Order of two Bloch levels at Γ in a tetragonal lattice with space group P4₁2₁2

A particle in the infinite continuum has H = −∇² + V, with

V = −0.2 C₁ + 0.2 C₂
C₁ = sin x cos z + sin x sin z + sin y cos z − sin y sin z
C₂ = cos x cos 2z + cos y cos 2z

The coordinates are the phases bᵢ·r of the cell's reciprocal basis, so ∇² = ∂x² + ∂y² + 1.5∂z², with energies in units of ħ²b₁²/2m. Reciprocal vectors G = (h, j, l) have integer entries, and |G|² = h² + j² + 1.5l².

At Bloch vector k = (0, 0, 0), sector A is even under (x, y, z) → (−y + π, x + π, z + π/2), and odd under (−y, −x, −z + π). Sector B is even under (−x + π, y + π, −z + π/2), and odd under (−x, −y, z + π). Bound their lowest levels, E_A and E_B, and Δ = E_B − E_A.

Bounds and percentage ranges are rounded outwards (lower limits down, upper ones up), and each term in a sum's upper bound is rounded up. Percentages and bounds on Δ come from the printed numbers.

Term by term V ≥ −(0.2×4 + 0.2×2) = −1.2, and subdividing the cell proves V ≥ v = −0.566.

Sector A has symmetrized waves of kinetic energy 1, 2.5, 3.5, …, of which four are needed.

function | kinetic energy t | mean square
f₁ = cos x − cos y | 1 | 1
f₂ = sin(x + y) sin z + sin(x − y) cos z | 3.5 | 1/2
f₃ = sin 2x cos z + sin 2x sin z − sin 2y cos z + sin 2y sin z | 5.5 | 1
f₄ = cos 2x cos 2z − cos 2y cos 2z | 10 | 1/2

C₁f₁ = −f₂ + (1/2) f₃
C₂f₁ = (1/2) f₄
Vf₁ = 0.2 f₂ − 0.1 f₃ + 0.1 f₄

So f₁ has energy θ = 1, and squared couplings (after normalization) w₂ = 0.2²/2 = 0.02, w₃ = 0.1² = 0.01 and w₄ = 0.1²/2 = 0.005. Orthogonal to f₁, H ≥ t + v ≥ 2.5 − 0.566 = 1.934. By the Schur complement, any E below 1.934 with Σ w/(t + v − E) ≤ θ − E is a lower bound. At E = 0.986 the sum is 0.02/1.948 + 0.01/3.948 + 0.005/8.448 ≤ 0.0103 + 0.0026 + 0.0006 = 0.0135, and θ − E = 0.014, so E_A ≥ 0.986. Temple's inequality, with variance Σw = 0.035 and the second level at least 1.934, gives 1 − 0.035/0.934 ≥ 0.962. V averages 0 in f₂, so f₁ + u f₂ has energy (1 + 0.2 u + 1.75 u²)/(1 + 0.5 u²), and u = −0.08 gives E_A ≤ 0.993.

Sector B starts at t = 1, 1.5, 2, …, of which seven are needed.

function | t | mean square
g₁ = sin x | 1 | 1/2
g₂ = cos z + sin z | 1.5 | 1
g₃ = cos(x + y) cos z + cos(x − y) sin z | 3.5 | 1/2
g₄ = cos(x + y) sin z + cos(x − y) cos z | 3.5 | 1/2
g₅ = cos 2x cos z + cos 2x sin z | 5.5 | 1/2
g₆ = sin x cos y cos 2z | 8 | 1/8
g₇ = sin 2x cos 2z | 10 | 1/4

C₁g₁ = (1/2) g₂ − (1/2) g₃ + (1/2) g₄ − (1/2) g₅
C₂g₁ = g₆ + (1/2) g₇
Vg₁ = −0.1 g₂ + 0.1 g₃ − 0.1 g₄ + 0.1 g₅ + 0.2 g₆ + 0.1 g₇

Here θ = 1, and w₂ = 0.1²×2 = 0.02, w₃ = 0.1² = 0.01, w₄ = 0.1² = 0.01, w₅ = 0.1² = 0.01, w₆ = 0.2²/4 = 0.01 and w₇ = 0.1²/2 = 0.005. E must stay below 1.5 − 0.566 = 0.934. At E = 0.81 the sum is 0.02/0.124 + 0.02/2.124 + 0.01/4.124 + 0.01/6.624 + 0.005/8.624 ≤ 0.162 + 0.010 + 0.003 + 0.002 + 0.001 = 0.178, and θ − E = 0.19, so E_B ≥ 0.81. Temple fails, as 0.934 ≤ θ. V averages 0 in g₂, so g₁ + u g₂ has energy (1 − 0.4 u + 3 u²)/(1 + 2 u²), and u = 0.19 gives E_B ≤ 0.97.

So far −0.183 ≤ Δ ≤ −0.016, which already puts B lower. Now let P project on a sector's n functions of least kinetic energy, listed above or not. Ritz's upper bound ignores the rest. Schur's lower bound keeps the couplings to them, but lowers V to −0.566 among them. Aronszajn's lowers W = V + 0.566 ≥ 0 to WP(PWP)⁻¹PW, and also bounds the second level, which Temple's inequality needs.

sector | n | Ritz (upper) | Schur | Aronszajn | Temple | (upper − best lower)/splitting | time
A | 1 | 1.000 | 0.986 | 0.986 | 0.962 | 36% | 4 ms
A | 3 | 0.9921 | 0.9888 | 0.9888 | 0.9819 | 8.6% | 4 ms
A | 7 | 0.98981 | 0.98919 | 0.98919 | 0.98638 | 1.6% | 5 ms
A | 16 | 0.9892329 | 0.9892307 | 0.9892307 | 0.9892112 | 0.0057% | 8 ms
A | 36 | 0.98923098 | 0.98923081 | 0.98923081 | 0.98922868 | 0.00044% | 11 ms
B | 1 | 1.00 | 0.81 | 0.83 | 0.43 | 442% | 4 ms
B | 3 | 0.963 | 0.948 | 0.948 | 0.881 | 39% | 6 ms
B | 7 | 0.9550 | 0.9503 | 0.9503 | 0.9097 | 12% | 5 ms
B | 16 | 0.9530 | 0.9506 | 0.9506 | 0.9241 | 6.2% | 6 ms
B | 38 | 0.950838 | 0.950782 | 0.950782 | 0.949567 | 0.15% | 9 ms
B | 87 | 0.95078517 | 0.95078485 | 0.95078485 | 0.95077230 | 0.00083% | 26 ms

Hence −0.03844613 ≤ Δ ≤ −0.03844564, and B is lower. Among all the levels at this k (uncertified), E_A is band 5 and E_B is shared by bands 2 and 3.

First-order perturbation theory gives Δ = 0, missing the splitting. Second order gives 1 − 0.02/2.5 − 0.01/4.5 − 0.005/9 ≈ 0.9892222 for A, which is provably too low, by 0.022% to 0.023% of |Δ|. For B it gives 1 − 0.02/0.5 − 0.02/2.5 − 0.01/4.5 − 0.01/7 − 0.005/9 ≈ 0.9477937, which is provably too low, by about 7.8% of |Δ|.

Against E_A ≈ 0.9892308 (from a more precise calculation), at n = 7 the Ritz value, 0.9898002, is 0.0005694 too high and the Schur bound, 0.9891931, is 0.0000377 too low. The omitted part of the state has mean kinetic energy 10.0 and mean potential −0.01 (uncertified), where the bound assumes −0.566. Giving every omitted function the least of their kinetic energies, 7, makes the Schur bound 0.9888573, which multiplies its error by 9.9. Using the floor −1.2 instead makes the Schur bound 0.9891438, which multiplies its error by 2.3.